Certifying the spin gap of a triangular bipyramid in the Hubbard model

The five sites have one orbital each, and the nine bonds are 1–2–3–4, 1–3, 1–4, 1–5, 2–4, 2–5 and 3–5. The Hamiltonian is H = −t Σ hᵢⱼ + U Σ nᵢ↑nᵢ↓, where hᵢⱼ = Σσ (c†ᵢσ cⱼσ + h.c.) hops along a bond. Here t = 1 and U = 4, so energies are in units of t.

For seven electrons in this finite lattice model, E(S) is the lowest energy with total spin S. Which spin lies lowest, and by how much?

Bounds are rounded outwards (lower ones down, upper ones up). Gaps and percentages come from the rounded numbers.

The one-electron levels are −3.646, 0, 1 (twice) and 1.646, so seven free electrons leave an open shell, with three in the two orbitals at 1. That level is spanned by |1⟩ − |2⟩ and |1⟩ − |3⟩.

S | multiplets | free electrons | E(S) ≤ (numerical eigenvector)
1/2 | 40 | −4.29 | 4.285
3/2 | 10 | −3.65 | 4.355

The trial states suggest Δ = E(3/2) − E(1/2) ≈ 0.070, but a positive lower bound on Δ needs a lower bound on E(3/2) above 4.285. We minimize ⟨H⟩ over moments for which ⟨A†B⟩ is a positive semidefinite matrix, and verify the dual solution in interval arithmetic. The sector enters as ⟨A†Z⟩ = 0 for Z = Σnᵢ − 7 and the total Sᶻ − S and S⁺, which annihilate a multiplet's top state. Operators that lead to an impossible sector are set to annihilate the state. Moments are averaged over the 12 permutations of the sites that preserve H. Rung 0 draws A and B from 1, cᵢσ, nᵢ, nᵢ↑nᵢ↓, cᵢ↑cᵢ↓ and the spins Sᵢ, and each later rung adds a family, all together with adjoints, spin-rotated images and i ↔ j.

rung | added | moments | seconds | E(1/2) ≥ | E(3/2) ≥ | Δ ≥ | Δ ≤
0 | – | 39 and 39 | 0.05 | 3.708 | 4.354 | 0.069 | 0.647
1 | nᵢ↓cᵢ↑ on the 5 sites | 53 and 53 | 0.07 | 4.037 | 4.354 | 0.069 | 0.318
2 | Sᶻᵢcⱼ↑ + S⁻ᵢcⱼ↓ on the 9 bonds | 109 and 109 | 0.2 | 4.207 | 4.354 | 0.069 | 0.148
3 | Sᶻᵢcₖ↑ + S⁻ᵢcₖ↓ on the one pair i, k two bonds apart | 118 and 118 | 0.2 | 4.246 | 4.354 | 0.069 | 0.109
4 | nᵢcⱼ↑ on the 9 bonds | 176 and 176 | 0.3 | 4.278 | 4.354 | 0.069 | 0.077
5 | c†c and cc on all 10 pairs (the D, Q and G conditions) | 196 and 196 | 0.5 | 4.284 | 4.354 | 0.069 | 0.071

Rung 0 is the first to prove Δ > 0, and the last bracket is 2.9% as wide as the expected gap. So the ground state is a doublet, and these bounds put every other spin at least 0.069 higher. Here the sectors are small enough for verified Cholesky factorizations of H − E. With the numerical eigenvectors they give 4.2848 ≤ E(1/2) ≤ 4.2849 and 4.3542 ≤ E(3/2) ≤ 4.3543, so 0.0693 ≤ Δ ≤ 0.0695. The differences of each rung's two lower bounds, 0.317, 0.147, 0.108, 0.076 and 0.070 from rung 1 on, are only estimates. At rung 5, a rotation-invariant mixture with only ⟨S²⟩ ≥ 15/4 has 94 moments and gives E(3/2) ≥ 4.354, with no loss at these digits. Keeping Sᶻ = 3/2 but dropping the condition on S⁺ gives 4.354, with no loss at these digits.

Some uncertified moments at rung 5, beside the symmetry-averaged trial states', are:

moment | S = 1/2, optimum | S = 1/2, trial | S = 3/2, optimum | S = 3/2, trial
⟨Sᶻ₁⟩ | 0.144 | 0.144 | 0.385 | 0.385
⟨Sᶻ₄⟩ | 0.034 | 0.033 | 0.172 | 0.172
⟨h₁₂⟩ | 0.051 | 0.051 | 0.459 | 0.459
⟨h₁₄⟩ | 0.626 | 0.626 | 0.378 | 0.378
electrons per orbital at −3.646 | 1.995 | 1.995 | 2.000 | 2.000
electrons per orbital at 0.000 | 1.900 | 1.900 | 2.000 | 2.000
electrons per orbital at 1.000 | 1.356 | 1.356 | 1.000 | 1.000
electrons per orbital at 1.646 | 0.394 | 0.394 | 1.000 | 1.000

For other values of U the first rungs give these lower bounds on Δ.

U | E(1/2) ≤ | E(3/2) ≤ | difference | rung 1 | rung 2 | rung 3 | rung 4 | rung 5
−8 | −26.772 | −19.645 | 7.127 | 7.126 | 7.126 | 7.126 | 7.126 | 7.126
−2 | −9.430 | −7.645 | 1.785 | 1.784 | 1.784 | 1.784 | 1.784 | 1.784
1 | −2.013 | −1.645 | 0.368 | 0.367 | 0.367 | 0.367 | 0.367 | 0.367
2 | 0.137 | 0.355 | 0.218 | 0.217 | 0.217 | 0.217 | 0.217 | 0.217
8 | 12.403 | 12.355 | −0.048 | −0.049 | −0.049 | −0.049 | −0.049 | −0.049
16 | 28.482 | 28.355 | −0.127 | −0.128 | −0.128 | −0.128 | −0.128 | −0.128